Casimir inequalities for the spin-(1, 3/2, ½) Heisenberg double comb

Each cell n ∈ ℤ has spins aₙ, bₙ and cₙ of lengths 1, 3/2 and ½ (ħ = 1), and

H = Σₙ [bₙ·bₙ₊₁ − aₙ·bₙ − bₙ·cₙ].

Bound the ground-state energy per cell, e, in exact rationals by adding angular momenta.

Bounds and percentage ranges are rounded outwards (lower ends down, upper ends up). The gap and percentages come from the printed bounds.

Averaged over n, let x = ⟨bₙ·bₙ₊₁⟩, y = ⟨aₙ·bₙ⟩ and z = ⟨bₙ·cₙ⟩, so that e = x − y − z. A block here is two groups of spins, with one coupling inside each and one between them. The pairs in a group of total length A add up to [A(A + 1) − Σs(s + 1)]/2, and groups of lengths A ≥ B have a scalar product in [−B(A + 1), AB]. A block's lowest level is a linear inequality on the means, and a linear program combines these.

Single bonds give x ≥ −15/4, y ≤ 3/2 and z ≤ 3/4, so e ≥ −15/4 − 3/2 − 3/4 = −6.

Blocks of three spins:
- b₂·(b₁ + b₃) ≥ −3/2×(3 + 1), so x ≥ −3 (the last optimum had −15/4).
Then e = x − y − z ≥ −3 − 3/2 − 3/4 = −21/4 = −5.25. An optimal point is x = −3, y = 3/2, z = 3/4. Such blocks of four, five or six gain nothing in x, y and z alone.

All two-group blocks of up to six among seven consecutive spins (ordered a₁, b₁, c₁, a₂, …), with 15 unknowns, stay at −21/4.

From above, take products of blocks in which two groups at full length are coupled to their least total spin. The projection theorem gives the moments, and a bond between blocks has their product. Periods of 1, 2 and 3 cells were searched.
- Single spins, repeated every two cells: point a₁, b₁, c₁ up and a₂, b₂, c₂ down. Then x = −9/4, y = 3/2 and z = 3/4, so e ≤ −9/2 = −4.5.
- Pairs: nothing lower was found.
- Up to five spins: nothing lower was found.

Numerically, locally translation-invariant density matrices on 8 spins certify e ≥ −5.018 (2 s for the best cluster tried), and a matrix-product state of bond dimension 32 certifies e ≤ −4.874 (1 s). The gap between the rational bounds −21/4 and −9/2 is 0.750, about 15% of |e| ≈ 4.874. By the numerical bounds, the rational lower bound's own error is 30 to 51% of that gap.

The matrix-product state has x = −2.683, y = 1.461 and z = 0.730 (uncertified). Its excess over −21/4, which includes its own error, is the sum of each inequality's slack times its multiplier:

inequality | slack | multiplier | product
x ≥ −3 | 0.317 | 1 | 0.317
y ≤ 3/2 | 0.039 | 1 | 0.039
z ≤ 3/4 | 0.020 | 1 | 0.020

These products, from the rounded means, add up to 0.376.